Temple's bound for Be₂He₂H¹²⁺ as a piece of the body-centred cubic lattice

Nuclei 1–5, of charges 4, 2, 1, 2, 4, are fixed at (0,0,1), (1,1,0), (1,1,2), (1,1,4) and (2,2,3), in units of 1/√3. An electron in ℝ³, at distances r₁, …, r₅ from them, has H = −½Δ − 4/r₁ − 2/r₂ − 1/r₃ − 2/r₄ − 4/r₅ in atomic units. We enclose its ground energy E from a trial function's mean ⟨H⟩ and variance σ².

Bounds are rounded outwards (lower ones down, upper ones up), and gaps come from the printed numbers. Each basis's ⟨H⟩ and Eckart's numerator are rounded up, and ρ and Eckart's denominator down.

The point group C₂h makes the sites within {1,5} and {2,4} equivalent. The distances, which the sums use unrounded, are
site | to 1 | to 2 | to 3 | to 4 | to 5 | others' charge/distance, summed | ⟨H⟩ in its 1s orbital
1 | 0 | 1 | 1 | 1.91 | 2 | 6.04 | −14.0
2 | 1 | 0 | 1.15 | 2.31 | 1.91 | 7.82 | −9.57
3 | 1 | 1.15 | 0 | 1.15 | 1 | 11.5 | −9.06

The ground state has no node, so the group leaves it unchanged, and all trial functions below are invariant too. If ρ is at most the next level of that symmetry, then ⟨(H−E)(H−ρ)⟩ ≥ 0, so E ≥ ⟨H⟩ − σ²/(ρ − ⟨H⟩) once ⟨H⟩ < ρ. Birman–Schwinger with N Sturmian shells on each of the 5 sites and a bounded tail certifies these floors under the first three such levels:
N | lowest | second | third | time
2 | −24.6 | −16.2 | −13.5 | 20 ms
4 | −17.3 | −11.1 | −9.64 | 20 ms
6 | −15.4 | −10.5 | −8.80 | 40 ms
8 | −14.8 | −10.2 | −8.65 | 90 ms
12 | −14.4 | −10.1 | −8.59 | 1.1 s
14 | −14.35 | −10.03 | −8.579 | 2.9 s
So take ρ = −10.1.

As a first trial function u, add up
e^(−1.2rᵢ²) + 10e^(−6rᵢ²) + 8e^(−40rᵢ²) for i = 1,5;
e^(−6rᵢ²) for i = 2,4;
e^(−1.2r₃²) + e^(−6r₃²).
With T = −½Δ and V = T − H, normalized u has ⟨T⟩ = 7.24, ⟨V⟩ = 21.30, ‖Tu‖² = 198.9, 2⟨Tu,Vu⟩ = 602.9 and ⟨V²⟩ = 660.4. So ⟨H⟩ is in [−14.06, −14.05] and σ² = ‖Hu‖² − ⟨H⟩² ≈ 198.9 − 602.9 + 660.4 − 197.7, from unrounded integrals, is at most 58.8, which gives E ≥ −14.06 − 58.8/3.95 ≥ −29.0.

Now give each site Gaussians with exponents 0.3×2.5ʲ, j = 0–31 for s, 1–10 for p, 1–6 for d and 2–4 for f, and keep their combinations of that symmetry; the interval integrals take 4.6 s. Temple uses the Ritz vector, and Lehmann's bound is Temple's maximized over the basis, which grows in j or in angular momentum, whichever gives the smaller σ². The split is the percentage of σ² within 0.03 of a site, from 0.03 to 0.3, and beyond 0.3 (uncertified).
basis | size | ⟨H⟩ | σ² ≤ | split | Temple | Lehmann | its gap/(−E)
s, j≤3 | 12 | −13.38 | 53.0 | 35/55/10 | −29.6 | −18.1 | 33%
s, j≤6 | 21 | −14.16 | 47.4 | 84/15/1 | −25.9 | −16.8 | 19%
s, j≤10 | 33 | −14.19 | 10.3 | 93/2/5 | −16.8 | −15.6 | 9.9%
s, j≤15 | 48 | −14.194 | 1.63 | 62/8/30 | −14.60 | −14.58 | 2.7%
s, j≤20 | 63 | −14.194 | 0.729 | 16/18/66 | −14.38 | −14.33 | 0.95%
sp, j≤20 | 103 | −14.2400 | 0.172 | 62/8/30 | −14.282 | −14.277 | 0.26%
sp, j≤25 | 118 | −14.2400 | 0.0797 | 19/17/64 | −14.260 | −14.254 | 0.098%
spd, j≤25 | 172 | −14.24213 | 0.0136 | 78/5/17 | −14.2455 | −14.2452 | 0.022%
spd, j≤31 | 190 | −14.242138 | 0.00408 | 27/16/57 | −14.24313 | −14.24287 | 0.0051%
spdf, j≤31 | 214 | −14.242178 | 0.00191 | 45/15/40 | −14.24264 | −14.24254 | 0.0025%
In the last row Temple's bound is 0.00191/4.14 ≈ 0.00046 under ⟨H⟩, and beats the Sturmian floor −14.35.

Raising the top exponent from 2861 to 279397 divides σ² by 6.3 and lifts Temple's bound by 2.2, while the unrounded ⟨H⟩ moves by 0.0001. A missing cusp costs variance in proportion to (charge × ψ)² at the site. The best ψ has |ψ| = 3.0 at {1,5}, |ψ| = 0.21 at {2,4} and |ψ| = 0.33 at {3}, which, counting every site, predicts shares of 100%, <1% and <1%; within 0.03 of the sites, the row s, j≤10 has 100%, <1% and <1%. In the row s, j≤6, Lehmann's vector cuts Temple's error, measured from −14.242178, 4.6-fold although only 34% of it is the wanted state; 63% is the last row's second Ritz state, at −9.98.

Leaving out some of the 214 functions moves the two unrounded bounds as follows:
left out | ⟨H⟩ rises by | Lehmann falls by
j>10 | 0.00013 | 0.53
exponents up to 0.75 | 0.00026 | 0.00053
p | 0.0058 | 0.025
d | 0.0019 | 0.0078
f | 3.9×10⁻⁵ | 0.00033
those on {1,5} | 1.7 | 1.2
those on {2,4} | 0.0059 | 0.011
those on {3} | 0.0028 | 0.0069

The second level's floor from N = 2, −16.2, is under E itself and can't serve as ρ. With ρ = −11.1 from N = 4, Temple's last gap would be 0.00061 in place of 0.00046. Ignoring symmetry, ρ couldn't exceed the first excited level, about −14.104 (uncertified), which would widen the gap at least 29-fold. Lehmann's method with two levels under ρ = −8.58 gives E ≥ −14.24244. Its floor for the second level of this symmetry, with the second Ritz value, puts that level in [−9.98478, −9.98412], which is [4.25739, 4.25832] above E. By Eckart's inequality, at most (⟨H⟩ − E)/(ρ − E) ≤ 0.00027/4.14 ≤ 6.6×10⁻⁵ of the last Ritz vector's squared norm lies outside the true state. Altogether −14.24244 ≤ E ≤ −14.242178.